Ground-state bootstrap of a chain of quartic oscillators

On the whole of ℝ³, with ħ = 1, H = ½(p_x² + p_y² + p_z²) + V and
  V = 0.5(x² + y² + z²) + 0.5(x⁴ + y⁴ + z⁴) − 0.25xy + 2y²z².
Bound the ground energy E₀ on both sides.

Bounds, including derived ones, are rounded outwards (lower ones down, upper ones up). Widths, growth factors and percentages come from the printed numbers, and keep two significant digits.

Expanded, V = 0.5x⁴ + 0.5y⁴ + 2y²z² + 0.5z⁴ + 0.5x² − 0.25xy + 0.5y² + 0.5z². The ground state is invariant under z → −z and (x, y) → (−x, −y). The partial derivatives of V are
  V_x = 2x³ + x − 0.25y
  V_y = 2y³ + 4yz² − 0.25x + y
  V_z = 4y²z + 2z³ + z
Stationarity, ⟨[H, O]⟩ = 0, gives
  O = xp_x: ⟨p_x²⟩ = 2⟨x⁴⟩ + ⟨x²⟩ − 0.25⟨xy⟩
  O = yp_y: ⟨p_y²⟩ = 2⟨y⁴⟩ + 4⟨y²z²⟩ − 0.25⟨xy⟩ + ⟨y²⟩
  O = zp_z: ⟨p_z²⟩ = 4⟨y²z²⟩ + 2⟨z⁴⟩ + ⟨z²⟩
  O = xp_y − yp_x: −2⟨x³y⟩ + 2⟨xy³⟩ + 4⟨xyz²⟩ − 0.25⟨x²⟩ + 0.25⟨y²⟩ = 0
So E₀ = ⟨ε⟩, with ε = 1.5x⁴ + 1.5y⁴ + 6y²z² + 1.5z⁴ + x² − 0.5xy + y² + z².

Every state has ⟨O†O⟩ ≥ 0, and the ground state also has ⟨O†[H, O]⟩ ≥ 0, as O cannot lower its energy. For O = ∂_x + W, with a polynomial W, these are ⟨P⟩ ≥ 0 and ⟨N⟩ ≥ 0, where
  P = xV_x + W² − W_x, N = ½V_xx − 2WV_x + 0.5|∇W|², and likewise in the other variables.

From below:
  O = ∂_x + 1.3x − 0.1y: P₁ = 2x⁴ + 2.69x² − 0.51xy + 0.01y² − 1.3
  O = ∂_y − 0.1x + 1.5y: P₂ = 2y⁴ + 4y²z² + 0.01x² − 0.55xy + 3.25y² − 1.5
  O = ∂_z + 1.5z: P₃ = 4y²z² + 2z⁴ + 3.25z² − 1.5
  ε − 0.5P₁ − 0.5P₂ − 0.5P₃ = 0.5x⁴ + 0.5y⁴ + 2y²z² + 0.5z⁴ − 0.35x² + 0.03xy − 0.63y² − 0.625z² + 2.15
This equals 1.86 + 1.04y²z² + vᵀGv, where the positive pivots of G's Gaussian elimination show that it is a sum of squares:
  v = (z², y², xy, x², 1), G = [0.5, 0.48, 0, 0, −0.3125; 0.48, 0.5, 0, −0.018, −0.315; 0, 0, 0.036, 0, 0.015; 0, −0.018, 0, 0.5, −0.175; −0.3125, −0.315, 0.015, −0.175, 0.29], pivots ≈ 0.50, 0.039, 0.036, 0.49, 0.015
Hence E₀ ≥ 1.86.

From above:
  O = ∂_x + 2x: N₄ = −8x⁴ − x² + xy + 2.5
  O = ∂_y + 2.3y: N₅ = −9.2y⁴ − 18.4y²z² + 1.15xy − 1.6y² + 2z² + 3.145
  O = ∂_z + 2.3z: N₆ = −18.4y²z² − 9.2z⁴ + 2y² − 1.6z² + 3.145
  −ε − 0.27N₄ − 0.23N₅ − 0.23N₆ = 0.66x⁴ + 0.616y⁴ + 2.464y²z² + 0.616z⁴ − 0.73x² − 0.0345xy − 1.092y² − 1.092z² − 2.1217
This equals −2.85 + 1.26y²z² + vᵀGv:
  v = (z², y², xy, x², 1), G = [0.616, 0.602, 0, 0, −0.546; 0.602, 0.616, 0, −0.014, −0.546; 0, 0, 0.028, 0, −0.01725; 0, −0.014, 0, 0.66, −0.365; −0.546, −0.546, −0.01725, −0.365, 0.7283], pivots ≈ 0.62, 0.028, 0.028, 0.65, 0.017
Hence E₀ ≤ 2.85.

Give weight 1 to x, y and z and weight 2 to each momentum. Both conditions, for all O up to a total weight, and stationarity, for products of two such O, form a semidefinite program in the moments. Its least and greatest ⟨H⟩ bound E₀, and its duals are checked exactly. The width between the bounds is relative to the zero-point energy, E₀ − min V ≈ 2.24.

constraints | free moments | lower | upper | width | seconds
⟨V⟩ with position moments only | 13 | −0.0001 | none | — | 0.04
weight 2, without ⟨O†[H, O]⟩ ≥ 0 | 12 | 1.89 | none | — | 0.05
weight 2 (13 operators) | 12 | 1.89 | 2.81 | 0.41 | 0.08
weight 3 (32 operators) | 32 | 2.2386 | 2.271 | 0.014 | 0.1
weight 4 (71 operators) | 65 | 2.2408031 | 2.24116 | 1.6×10⁻⁴ | 0.8
weight 5 (140 operators) | 129 | 2.24081120 | 2.24081146 | 1.2×10⁻⁷ | 7

Trial states give E₀ ≤ 2.2496 (Hartree product) and E₀ ≤ 2.24081122 (24 oscillator states a variable). The bootstrap's upper bound passes the first at weight 4.

With constraints left out at weight 4, each bound's distance from the opposite end of the best interval, [2.24081120, 2.24081122], grows by the factor in brackets:

restriction | lower | upper
momenta appear in no product | 2.2338 (×860) | 2.80 (×1600)
no O above weight 2 mixes variables | 2.2330 (×960) | 2.273 (×92)
no O above weight 2 mixes three variables | 2.2408027 (×1.0) | 2.24116 (×1.0)
⟨O†[H, O]⟩ ≥ 0 only to weight 3, stationarity kept | 2.2386 (×270) | 2.271 (×87)
no O of weight 4 acts on x | 2.24017 (×79) | 2.2497 (×25)

The same constraints bound other means. The further columns are uncertified.

mean of | certified at weight 4 | a loose optimum at weight 2, without ⟨O†[H, O]⟩ ≥ 0 | Hartree product state
x² | [0.30619, 0.30649] | 0.3793 | 0.31
y² | [0.26895, 0.26927] | 0.33 | 0.27
z² | [0.26833, 0.26865] | 0.33 | 0.27
xy | [0.01172, 0.01184] | 0.022 | 0 within 10⁻⁴
y²z² | [0.06525, 0.06550] | 0 within 10⁻⁴ | 0.070
x²z² | [0.08209, 0.08243] | 0.12 | 0.081
x⁴ | [0.26123, 0.26150] | 0.1439 | 0.26
p_x² | [0.82600, 0.82624] | 0.66 | 0.83

The loose optimum has ⟨x⁴⟩/⟨x²⟩² = 1.00, as if |x| took a single value, while the true ratio is in [2.780, 2.790]. The variance of y is at least 0.268, so the dipole sum rule makes its polarizability at least 4 × 0.268² ≥ 0.287. A Gaussian with variances 0.3, 0.26 and 0.26 gives E₀ ≤ 2.2613, above the best upper bound by 0.91% of the zero-point energy.